What does it cost to align the spins of Tl³⁶⁺?

Tl³⁶⁺ (rhodium-like thallium) has 45 electrons and a fixed nucleus, with H = Σᵢ(−½∇ᵢ² − 81/rᵢ) + W (continuum, nonrelativistic, atomic units), where W sums 1/rᵢⱼ over 990 pairs. Bound the lowest energy E(S) at total spin S = 1/2, 7/2, 15/2, 21/2, 27/2, 33/2, 35/2, 43/2 and 45/2, and compare it with the ground state's, E₀.

Bounds, including those on the percentage cost of full polarization, are rounded outwards (lower ones down, upper ones up). Gaps and percentages come from the printed numbers.

The Hartree–Fock determinant [Kr] 4d⁹ ²D gives E₀ ≤ −18233. A multiplet of spin S or more has a component with 45/2 + S electrons up and 45/2 − S down, which fill levels separately. Without W, shell n holds n² of each at −3280.5/n²:

S | up, by shell | down, by shell | Σ 1/(2n²) | E(S) ≥
1/2 | 1 + 4 + 9 + 9 | 1 + 4 + 9 + 8 | 113/32 | −23169
7/2 | 1 + 4 + 9 + 12 | 1 + 4 + 9 + 5 | 113/32 | −23169
15/2 | 1 + 4 + 9 + 16 | 1 + 4 + 9 + 1 | 113/32 | −23169
21/2 | 1 + 4 + 9 + 16 + 3 | 1 + 4 + 7 | 776/225 | −22629
27/2 | 1 + 4 + 9 + 16 + 6 | 1 + 4 + 4 | 752/225 | −21929
33/2 | 1 + 4 + 9 + 16 + 9 | 1 + 4 + 1 | 728/225 | −21229
35/2 | 1 + 4 + 9 + 16 + 10 | 1 + 4 | 16/5 | −20996
43/2 | 1 + 4 + 9 + 16 + 14 | 1 | 139/50 | −18240
45/2 | 1 + 4 + 9 + 16 + 15 | 0 | 23/10 | −15091

This already excludes S = 45/2 for the ground state. Smearing the 45 electrons to Gaussians of width s lowers their repulsion, and their difference from a screening charge (charges q shaped like exp(−r²/a²)) has a positive Coulomb energy. Dropping that square gives Onsager's inequality W ≥ Σᵢu(rᵢ) − D, with u(r) = maxₛ[Σq erf(r/√(a² + s²))/r − 1/(√(2π)s)] and D = ΣΣqq′/√(π(a² + a′²)). That leaves independent electrons, whose lowest levels we add up. In −½∇² − 81/r + u with no condition on the spin, (q, a) = (1.6, 0.018), (5.9, 0.05), (16.2, 0.13), (21.1, 0.33) gives D ≤ 4499.29 and, per electron, the lower bounds 1s² −2911.65, 2s² −540.65, 2p⁶ −523.99, 3s² −171.54, 3p⁶ −163.55, 3d¹⁰ −148.41, 4s² −74.66, 4p⁶ −71.04, 4d⁹ −64.40, so E₀ ≥ −14012.18 − 4499.29 ≥ −18512.

Refitting the screening for each S, and taking a determinant of that spin, brackets each excitation energy:

S | determinant | E(S) ≤ | E(S) ≥ | E(S) − E₀
1/2 | [Kr] 4d⁹ | −18233 | −18512 | 0 to 279
7/2 | [Kr] 4d⁶ 4f³ | −18209 | −18486 | 0 to 303
15/2 | [Ar] 3d¹⁰ 4s² 4p³ 4d⁵ 4f⁷ | −18159 | −18432 | 0 to 353
21/2 | [Ar] 3d⁸ 4s 4p³ 4d⁵ 4f⁷ 5s 5p² | −17917 | −18177 | 56 to 595
27/2 | [Ar] 3d⁵ 4s 4p³ 4d⁵ 4f⁷ 5s 5p³ 5d² | −17577 | −17820 | 413 to 935
33/2 | [Ne] 3s² 3p³ 3d⁵ 4s 4p³ 4d⁵ 4f⁷ 5s 5p³ 5d⁵ | −17176 | −17399 | 834 to 1336
35/2 | [Ne] 3s 3p³ 3d⁵ 4s 4p³ 4d⁵ 4f⁷ 5s 5p³ 5d⁵ 5f | −17028 | −17245 | 988 to 1484
43/2 | 1s² 2s 2p³ 3s 3p³ 3d⁵ 4s 4p³ 4d⁵ 4f⁷ 5s 5p³ 5d⁵ 5f⁵ | −14912 | −15075 | 3158 to 3600
45/2 | 1s 2s 2p³ 3s 3p³ 3d⁵ 4s 4p³ 4d⁵ 4f⁷ 5s 5p³ 5d⁵ 5f⁶ | −11959 | −12091 | 6142 to 6553

Here are the certificates for four of these rows. For S = 15/2, (q, a) = (1.7, 0.018), (6.3, 0.052), (16.7, 0.14), (20.2, 0.32) and D ≤ 4567.08 (the unrounded sum of self-energies near 64.1, 305, 795, 509 and cross terms near 220, 227, 121, 795, 443, 1090). For S = 21/2, (q, a) = (1.9, 0.019), (6.7, 0.056), (17.2, 0.15), (18.9, 0.37) and D ≤ 4276.47 (the unrounded sum of self-energies near 75.8, 320, 787, 385 and cross terms near 243, 244, 109, 812, 382, 919). For S = 35/2, (q, a) = (2.2, 0.02), (8.9, 0.066), (15.6, 0.2), (18.1, 0.49) and D ≤ 3645.67 (the unrounded sum of self-energies near 96.5, 479, 485, 267 and cross terms near 320, 193, 91.6, 744, 368, 602). For S = 45/2, (q, a) = (1.8, 0.029), (5.5, 0.081), (15.7, 0.2), (21.9, 0.5) and D ≤ 2884.68 (the unrounded sum of self-energies near 44.6, 149, 492, 383 and cross terms near 130, 158, 88.8, 452, 268, 720). Lower bounds on the filled levels:

subshell | S = 15/2 | S = 21/2 | S = 35/2 | S = 45/2
1s | 1↑ 1↓ −2910.16 | 1↑ 1↓ −2922.64 | 1↑ 1↓ −2950.59 | 1↑ −3038.23
2s | 1↑ 1↓ −539.27 | 1↑ 1↓ −549.34 | 1↑ 1↓ −573.84 | 1↑ −617.58
2p | 3↑ 3↓ −522.76 | 3↑ 3↓ −533.30 | 3↑ 3↓ −558.67 | 3↑ −609.11
3s | 1↑ 1↓ −169.54 | 1↑ 1↓ −176.17 | 1↑ −192.16 | 1↑ −209.46
3p | 3↑ 3↓ −161.56 | 3↑ 3↓ −168.47 | 3↑ −185.25 | 3↑ −204.44
3d | 5↑ 5↓ −146.47 | 5↑ 3↓ −154.01 | 5↑ −172.71 | 5↑ −194.53
4s | 1↑ 1↓ −73.64 | 1↑ −76.76 | 1↑ −84.04 | 1↑ −90.62
4p | 3↑ −70.02 | 3↑ −73.21 | 3↑ −80.72 | 3↑ −87.84
4d | 5↑ −63.33 | 5↑ −66.70 | 5↑ −74.75 | 5↑ −82.42
4f | 7↑ −54.58 | 7↑ −58.27 | 7↑ −67.33 | 7↑ −74.75
5s | empty | 1↑ −42.30 | 1↑ −45.12 | 1↑ −47.57
5p | empty | 2↑ −40.59 | 3↑ −43.46 | 3↑ −46.09
5d | empty | empty | 5↑ −40.52 | 5↑ −43.25
5f | empty | empty | 1↑ −36.90 | 6↑ −39.35

So E(15/2) ≥ −13864.61 − 4567.08 ≥ −18432, E(21/2) ≥ −13900.26 − 4276.47 ≥ −18177, E(35/2) ≥ −13598.60 − 3645.67 ≥ −17245 and E(45/2) ≥ −9206.25 − 2884.68 ≥ −12091. As −18177 > −18233, every ground state of Tl³⁶⁺ has S ≤ 19/2. S = 15/2 is not excluded: its determinant is 74 above the best one, but its gap is 273. Between neighbouring rows the bounds prove E(21/2) < E(27/2), E(27/2) < E(33/2), E(35/2) < E(43/2) and E(43/2) < E(45/2).

Each gap, split by evaluating the steps in the determinant, against its exchange energy X (uncertified):

S | gap | smearing loss | dropped square | the rest | X | gap/X
1/2 | 279 | 123 | 153 | 3 | 294 | 0.95
7/2 | 277 | 121 | 153 | 3 | 295 | 0.94
15/2 | 273 | 118 | 153 | 2 | 299 | 0.91
21/2 | 260 | 113 | 145 | 2 | 291 | 0.89
27/2 | 243 | 105 | 135 | 3 | 282 | 0.86
33/2 | 223 | 95 | 127 | 1 | 277 | 0.81
35/2 | 217 | 92 | 123 | 2 | 277 | 0.78
43/2 | 163 | 66 | 94 | 3 | 254 | 0.64
45/2 | 132 | 49 | 82 | 1 | 235 | 0.56

From S = 1/2 to 45/2 the antiparallel pairs, which no Fermi hole keeps apart, go from 506 to 0, and the smearing loss from 42% to 21% of X. Full polarization costs between 33.6% and 35.4% of the total binding energy.